The C2–C3 π bond order in acrylamide from energy bounds alone

Acrylamide, C₃H₅NO, is the planar all-trans zigzag CH₂–CH–C(O)–NH₂, numbered 1 to 4 in that order, with O5 on C3. Its chain bonds lie in the yz plane at ±30° to +y, with the even atoms towards +z, and all its angles are 120°. It has C1–C2 = 1.34, C2–C3 = 1.50, C3–N4 = 1.36, C3–O5 = 1.22, C–H = 1.09 and N–H = 1.01 Å. Ĥ is the Coulomb Hamiltonian of 6 π electrons (32 more are frozen) in 5 orbitals: π₁² π₂² π₃² of Hartree–Fock (RHF) in cc-pVDZ, and the 2 virtual π combinations closest to the STO-3G space. Its rounded integrals define a finite-basis problem, not the continuum one. Energies are in mEh, with totals counted from E(RHF) = −245.842 Eh. The Fock levels are π₁ −569 (37% on C3), π₂ −407 (61% on N4), π₃ −381 (41% on C2), π₄ 209 (40% on C1) and π₅ 380 (39% on C3). Percentages are uncertified weights of orbitals on atoms and, below, of vectors in excitations i → a of the RHF determinant (only the largest are listed).

ψ is the lowest of 50 ¹A′ states (in Cs), and A is the C2–C3 π bond order, ½(u†v + v†u) summed over spin, for their atomic p_x orbitals u and v. Operators are projected on these states. Atomic orbitals are the valence STO-3G functions, projected on the active orbitals and Löwdin-orthogonalized. Enclose ⟨A⟩ in ψ from the concavity of the lowest energy of Ĥ + λA, using a sharp floor under the second level and these trial states, found anew at each λ in fixed orbitals: Ritz vectors in the Hartree–Fock determinant's Krylov spaces. Bounds are rounded outwards. Widths are taken from the printed bounds; other table entries, intermediate steps and diagnostics use unrounded values.

As exceptions, the worked example's bounds on ⟨A⟩, its δ, each λ* and ratios quoted in the text come from the printed numbers. The Ritz bound U is rounded up, and Temple's L down.

Shell by shell, RHF gives 2×0.1402 (π₁) + 2×0.0204 (π₂) − 2×0.0360 (π₃) ≈ 0.249. A's spectrum lies between A₋ = −1 and A₊ = 1. With ψ as a trial state, the lowest ¹A′ level of Ĥ + λ(A − 0.25) obeys E₀(λ) ≤ E₀(0) + λ(⟨A⟩ − 0.25). So ⟨A⟩ is enclosed by a Ritz bound U ≥ E₀(0) and Temple's L = E − σ²/(β − E) ≤ E₀(±λ), where E and σ are a trial state's mean energy and spread. β is the second level (at λ = 0, 51% π₂ → π₄) rounded down, and is proved by an untimed Cholesky factorization after lifting the lowest state. λ is in mEh.

Krylov 4 (4 functions) has U = −45.464. At λ = 20, L = −46.0595 − 12.796²/(323 + 46.0595) ≈ −46.504, so ⟨A⟩ ≥ 0.25 + (−46.504 + 45.464)/20 ≈ 0.198. At λ = −20, L = −45.2425 − 12.974²/(309 + 45.2425) ≈ −45.718, so ⟨A⟩ ≤ 0.25 + (−45.464 + 45.718)/20 ≈ 0.263.
λ | E | σ | β | L | ⟨A⟩
−100 | −48.047 | 16.7 | 274 | −48.912 | ≤ 0.285
−50 | −45.604 | 13.8 | 296 | −46.166 | ≤ 0.265
−20 | −45.242 | 13.0 | 309 | −45.718 | ≤ 0.263
−10 | −45.307 | 12.8 | 312 | −45.768 | ≤ 0.281
−5 | −45.374 | 12.8 | 314 | −45.829 | ≤ 0.323
0 | −45.464 | 12.8 | 316 | −45.915 | –
5 | −45.578 | 12.7 | 318 | −46.025 | ≥ 0.137
10 | −45.715 | 12.7 | 320 | −46.160 | ≥ 0.180
20 | −46.059 | 12.8 | 323 | −46.504 | ≥ 0.198
50 | −47.656 | 13.2 | 332 | −48.117 | ≥ 0.196
100 | −52.211 | 14.4 | 343 | −52.735 | ≥ 0.177

Summed over excited states, the uncertified curvature −E₀″(0) is χ = 2×0.242²/412 (67% π₃ → π₄) + 2×0.190²/453 (22% π₂ → π₅) + 2×0.240²/523 (44% π₁ → π₄) + 2×0.173²/604 (29% π₃ → π₅) + … ≈ 0.000953. If the uncertainty δ = U − L(0) = 0.451 and χ stayed constant, ±λ would give a width of 2δ/λ + χλ, which is least, 0.059, at λ* = √(0.902/0.000953) ≈ 31. Of the actual 0.065, rounding aside, about 37% comes from the errors of L, 34% from the error of U and the rest from curvature.

For each trial space, trying round λ in a range set by λ*, the excitation gap and A's spread, and with the width in units of 0.0196, the distance from RHF's 0.2494 to the uncertified true 0.2298:
trial | dimension | ms each | δ | λ* | best λ tried | lower | upper | width
RHF | 1 | <0.1 | 120 | 500 | ±200 | −0.5 | A₊ | 77
Krylov 2 | 2 | 0.2 | 14 | 170 | ±200 | 0.04 | 0.45 | 21
Krylov 4 | 4 | 0.3 | 0.45 | 31 | ±20 | 0.198 | 0.263 | 3.3
Krylov 6 | 6 | 0.4 | 0.039 | 9.0 | ±10 | 0.221 | 0.239 | 0.92
Krylov 8 | 8 | 0.6 | 0.0013 | 1.7 | ±2 | 0.2282 | 0.2314 | 0.16

From Krylov 4 to Krylov 8, δ shrinks 350-fold and the width 20-fold. The RHF value, 0.24937, is first excluded by Krylov 6, and Krylov 8 proves that correlation in this space lowers ⟨A⟩ by 0.0179 to 0.0212. Of the uncertified shift, −0.0196, changes of occupation (chiefly π₁ −0.022, π₂ −0.022, π₃ −0.068, π₄ +0.071 and π₅ +0.041) supply 0.0002. The other −0.0198 is off-diagonal, A_pq times the density matrix, with its largest terms from π₃–π₄ (2×0.143×(−0.0516) ≈ −0.015), π₁–π₄ (2×0.186×0.0243 ≈ 0.0090) and π₃–π₅ (2×0.217×(−0.0187) ≈ −0.0081).

Varying C1–C2, with new orbitals, Krylov 8 gives:
C1–C2 | RHF value | β − U | δ | λ | lower | upper
1.20 Å | 0.226 | 386 | 0.00097 | ±2 | 0.2094 | 0.2122
1.34 Å | 0.249 | 362 | 0.0013 | ±2 | 0.2282 | 0.2314
1.50 Å | 0.275 | 324 | 0.0027 | ±2 | 0.2460 | 0.2508
1.60 Å | 0.29 | 302 | 0.0043 | ±2 | 0.2551 | 0.2617

So ⟨A⟩ rises at each step from 1.20 Å to 1.60 Å.